Closed-form bounds for a C₂₀H₁₄ hydrocarbon with four hexagons in the Hubbard model

The molecule is C₂₀H₁₄, with the SMILES C=CC=C1C=CC=C2C1=CC1=CC=CC3=CC=CC2=C31. Its 20 carbons, numbered in that order, have one π orbital each, and the 23 bonds are 1–2–…–20, 4–9, 8–19, 11–20 and 15–20. The Hamiltonian is H = −t Σ hᵢⱼ + U Σ nᵢ↑nᵢ↓, where hᵢⱼ = Σσ (c†ᵢσ cⱼσ + h.c.) hops along a bond. Here t = 1 and U = 8, so energies are in units of t.

We bracket E₀, the lowest energy of this finite lattice model with 20 π electrons, from the bond graph and its spectrum. Working figures are rounded, while bounds come from interval arithmetic.

Bounds are rounded outwards (lower ones down, upper ones up), and working figures to the nearest. Gaps and percentages come from the printed bounds, and a percentage after “at least” is rounded down.

The graph is bipartite, with the 10 atoms 1, 3, 5, 7, 9, 11, 13, 15, 17 and 19 on one sublattice and 10 on the other, so by Lieb's theorem the ground state has spin 0. Its adjacency matrix A has no zero eigenvalues, and the eigenvalues are ±x, where y = x² solves y¹⁰ − 23y⁹ + 220y⁸ − … + 9 = 0. So x = 2.53905, 2.16034, 1.77611, 1.64136, 1.43501, 1.16648, 1 (twice), 0.77237 and 0.14511. Dropping the repulsion gives E₀ ≥ −2Σx ≥ −27.272.

At half filling the repulsion equals 4Σ(nᵢ − 1)². Give each atom all of its repulsion and half of each hop. Its d neighbours act as one orbital with hopping √d/2, so that star's lowest energy is 2 − √(4 + d). With one of degree 1, 12 of degree 2 and seven of degree 3, E₀ ≥ −0.2361 − 12×0.4495 − 7×0.6458 = −10.1507.

Langer and Mattis's bound splits H − 40 by spin, into two copies of Tσ + 2Σsᵢ(nᵢσ − ½), where Tσ is one spin's hopping and sᵢ = 2nᵢ,−σ − 1 = ±1 is conserved. With s the diagonal matrix of those signs, each is at least −½tr√(A² + 4 − 2(As + sA)). Changing sign on one sublattice reverses only the last term, so by concavity it can be dropped:
E₀ ≥ 40 − tr√(A² + 4) ≈ 40 − 2(3.23215 + 2.94399 + 2.67480 + 2.58729 + 2.46156 + 2.31531 + 2×2.23607 + 2.14396 + 2.00526) = −9.67292, and the certified bound is E₀ ≥ −9.673.

For upper bounds, let the two spins fill the negative levels of −A with opposite staggered potentials ±Δ. At Δ = 3.7, with ω = √(x² + Δ²), each eigenvalue ±x contributes −x²/ω to the hopping energy and Δ/ω to the total staggered moment.

x | eigenvalues | ω | x²/ω | Δ/ω
2.53905 | 2 | 4.487 | 1.437 | 0.825
2.16034 | 2 | 4.285 | 1.089 | 0.863
1.77611 | 2 | 4.104 | 0.769 | 0.902
1.64136 | 2 | 4.048 | 0.666 | 0.914
1.43501 | 2 | 3.969 | 0.519 | 0.932
1.16648 | 2 | 3.880 | 0.351 | 0.954
1.00000 | 4 | 3.833 | 0.261 | 0.965
0.77237 | 2 | 3.780 | 0.158 | 0.979
0.14511 | 2 | 3.703 | 0.006 | 0.999

The hopping energy is −11.034, and the moment per atom is m = 0.9298. Each atom's double occupancy is (1 − mᵢ²)/4, and uneven moments only lower the total, so this spin-density wave's repulsion is at most 40(1 − m²) ≈ 5.419, and E₀ ≤ −5.615. A self-consistent unrestricted determinant reaches −5.625, with |n↑ − n↓| = 0.97 (1), 0.94 (2, 3, 5, 6, 7, 10, 12, 13, 14, 16, 17, 18) and 0.91 (4, 8, 9, 11, 15, 19, 20) on the atoms in brackets.

A product of singlets puts the six-electron ground state on the hexagons {4, 5, 6, 7, 8, 9} and {11, 12, 13, 14, 15, 20} (at most −2.0481 each) and the two-electron one on 2–3, 16–17 and 18–19 (4 − √20 = −0.4721 each), and leaves one electron on each of atoms 1 and 10. The other eight bonds average to zero, so E₀ ≤ −5.512.

With the unrestricted determinant, −9.673 ≤ E₀ ≤ −5.625, a gap of 72% of that state's binding energy from separate atoms. A matrix-product state of bond dimension 200 reaches −7.232, so at least 39% of that gap is on the upper side. The ground state is also a trial state at any other U′, with energy E₀ + (U′ − 8)D, where D = Σ⟨nᵢ↑nᵢ↓⟩. Langer and Mattis's bound is −14.916 at U′ = 4 and −4.771 at U′ = 18.5, so (−4.771 + 7.232)/10.5 ≤ D ≤ (−7.232 + 14.916)/4. The mean double occupancy D/20 therefore lies between 0.011 and 0.097.